Bounds on the magnetization curve of the spin-1/2 Heisenberg antiferromagnet on a bond-depleted body-centred cubic lattice, J = (1/2, 1, 2/3)

Spins 1/2 sit on an infinite body-centred cubic lattice with 1/3 of its bonds removed. Its 3D cell has three sites (A1, A2, B), and A1(1,0,0) is A1 shifted by (1,0,0) cells. Each cell's eight bonds form three symmetry classes:
class 1, J₁ = 1/2: A1–A1(1,0,0), A2–A2(0,1,0) (making chains)
class 2, J₂ = 1: A1–A2, A1–A2(−1,1,0) (making chains)
class 3, J₃ = 2/3: A1–B, A1–B(−1,1,0), A2–B(0,0,−1), A2–B(−1,1,−1) (making one-dimensional strands)
H = Σ J Sᵢ·Sⱼ − h Σ Sᶻᵢ counts each bond once, with ħ = 1. Bound the ground-state energy per site e at every h ≥ 0, and the field h* at which all spins become polarized.

Decimal bounds and ranges are rounded outwards (lower ends down, upper ends up). Gaps and the trial energy's size come from the rounded bounds.

Let c₁, c₂, c₃ be the mean of ⟨S·S⟩ over each class, and m that of ⟨Sᶻ⟩, which by site letter is m = (2/3)m(A) + (1/3)m(B). Then e = (1/3)c₁ + (2/3)c₂ + (8/9)c₃ − hm. A piece with total spin T has Tᶻ ≤ T, so any rising line under its levels, plotted against T, is an operator inequality in Tᶻ. Averaged over the piece's symmetry copies, it holds for these means in any state. S₁, S₂, … are a piece's spins as listed, and a sum of spins shares its letter with its quantum number.

The bond A1–A1(1,0,0) has levels −3/4, 1/4 at T = 0, 1, so c₁ ≥ max[−3/4, 2m(A) − 3/4].
The bond A1–A2 likewise gives c₂ ≥ max[−3/4, 2m(A) − 3/4].
The bond A1–B likewise gives c₃ ≥ max[−3/4, m(A) + m(B) − 3/4].
(a) On the six-arm star {A1, A2, B, A1(1,0,0), A1(−1,0,0), A2(−1,1,0), B(−1,1,0)}, K = S₂+…+S₇ and T = S₁+K give S₁·K = (1/2)T(T+1) − (1/2)K(K+1) − 3/8. Its lowest level for each T is −1, −3/2, −2, 3/2 at T = 1/2, 3/2, 5/2, 7/2, and Tᶻ averages to 5m(A) + 2m(B). So
  2c₁ + 2c₂ + 2c₃ ≥ max[−2, (35/2)m(A) + 7m(B) − 43/4].
(b) On the four-arm star {A1, A2, B, A2(−1,1,0), B(−1,1,0)}, K = S₂+S₃+S₄+S₅ and T = S₁+K give S₁·K = (1/2)T(T+1) − (1/2)K(K+1) − 3/8. Its lowest level for each T is −1, −3/2, 1 at T = 1/2, 3/2, 5/2, and Tᶻ averages to 3m(A) + 2m(B). So
  2c₂ + 2c₃ ≥ max[−3/2, (15/2)m(A) + 5m(B) − 21/4].
(c) On the square {A1, A2(−1,0,0), A1(−1,0,0), A2(−1,1,0)} (opposite corners first), K = S₁+S₂, L = S₃+S₄ and T = K+L give K·L = (1/2)T(T+1) − (1/2)L(L+1) − (1/2)K(K+1). Its lowest level for each T is −2, −1, 1 at T = 0, 1, 2, and Tᶻ averages to 4m(A). So
  2c₁ + 2c₂ ≥ max[−2, 4m(A) − 2, 8m(A) − 3].
(d) The square {A1, A1(1,−1,0), A2, B} (opposite corners first) has the levels of (c), and Tᶻ averages to 3m(A) + m(B). So
  2c₂ + 2c₃ ≥ max[−2, 3m(A) + m(B) − 2, 6m(A) + 2m(B) − 3].

Minimizing e under these, with c₁ ≤ 1/4, c₂ ≤ 1/4, c₃ ≤ 1/4, |m(A)| ≤ 1/2 and |m(B)| ≤ 1/2, gives a broken line:
h | optimal c₁, c₂, c₃ | optimal m(A), m(B) | e ≥
0 to 6/5 | −1/4, 0, −3/4 | 1/4, −1/4 | −3/4 − (1/12)h
6/5 to 4/3 | −3/8, −1/4, −3/8 | 3/16, 3/16 | −5/8 − (3/16)h
4/3 to 31/12 | −3/8, −11/24, −1/6 | 1/12, 1/2 | −125/216 − (2/9)h
31/12 to 10/3 | −1/4, −5/12, −1/12 | 1/6, 1/2 | −47/108 − (5/18)h
10/3 to 13/3 | −1/4, −1/4, 0 | 1/4, 1/2 | −1/4 − (1/3)h
above 13/3 | 1/4, 1/4, 1/4 | 1/2, 1/2 | 17/36 − (1/2)h
As e is concave in h, and its slope is at least −1/2, only the corners need proof, each by a positive combination of the inequalities. For example:
  h = 0: e = (2/9)c₃ + (1/3)(c₁ + c₂ + c₃) + (1/3)(c₂ + c₃) ≥ −1/6 − 1/3 − 1/4 = −3/4
  h = 31/12: e = (5/36)(−m(B)) + (5/9)(c₃ − m(A) − m(B)) + (1/3)(c₁ + c₂ − 2m(A)) + (1/6)(2c₂ + 2c₃ − 3m(A) − m(B)) ≥ −5/72 − 5/12 − 1/3 − 1/3 = −83/72
  h = 13/3: e = (5/9)(−m(B)) + (1/3)(c₁ − 2m(A)) + (2/3)(c₂ − 2m(A)) + (8/9)(c₃ − m(A) − m(B)) ≥ −5/18 − 1/4 − 1/2 − 2/3 = −61/36

Trial states give upper bounds. In the cone state the spins have azimuth 0° at A1, 180° at A2, 180° at B, advancing by 180°, 180° and 180° per cell along the axes, and one polar angle θ. So e ≤ −(17/36) sin²θ + (17/36) cos²θ − (1/2)h cos θ, which is least at cos θ = (9/34)h, up to 1.
State 1 has all spins up: c₁ = 1/4, c₂ = 1/4, c₃ = 1/4 and m = 1/2, so e ≤ 17/36 − (1/2)h.

The pieces are added one at a time below. Gaps are relative to 0.472, the size of the trial energy at h = 0. The last column is what the inequalities allow once e is at most the trial energy, before that is rounded.
h | e ≥ from bonds | with (a) | with (b) | with (c) | with (d) | e ≤ | gap | m over its saturated value
0 | −1.417 | −0.917 | −0.750 | −0.750 | −0.750 | −0.472 (cone) | 59% | ≤ 0.53
1 | −1.417 | −0.959 | −0.862 | −0.862 | −0.834 | −0.538 (cone) | 63% | ≤ 0.70
2 | −1.417 | −1.073 | −1.073 | −1.065 | −1.024 | −0.736 (cone) | 61% | ≤ 0.83
3 | −1.473 | −1.339 | −1.339 | −1.288 | −1.269 | −1.067 (cone) | 43% | 0.24 to 0.94
4 | −1.639 | −1.606 | −1.606 | −1.584 | −1.584 | −1.527 (state 1) | 12% | 0.52 to 1.00

Above h = 13/3 the lower bound equals the polarized state's energy, so h* ≤ 13/3. The cone is lower than that state up to h = 34/9. Small tilts εu, with u = −2, 2, 1 on A1, A2, B and reversed with each step along the first, second or third axis, do better. As Σ(uᵢ − uⱼ)² is 32, 32 and 36 by class, they change a cell's energy by ε²/2 times hΣSᵢuᵢ² − ΣJSᵢSⱼ(uᵢ − uⱼ)² = (9/2)h − 18, which is negative for h < 4. So 4.000 ≤ h* ≤ 4.334.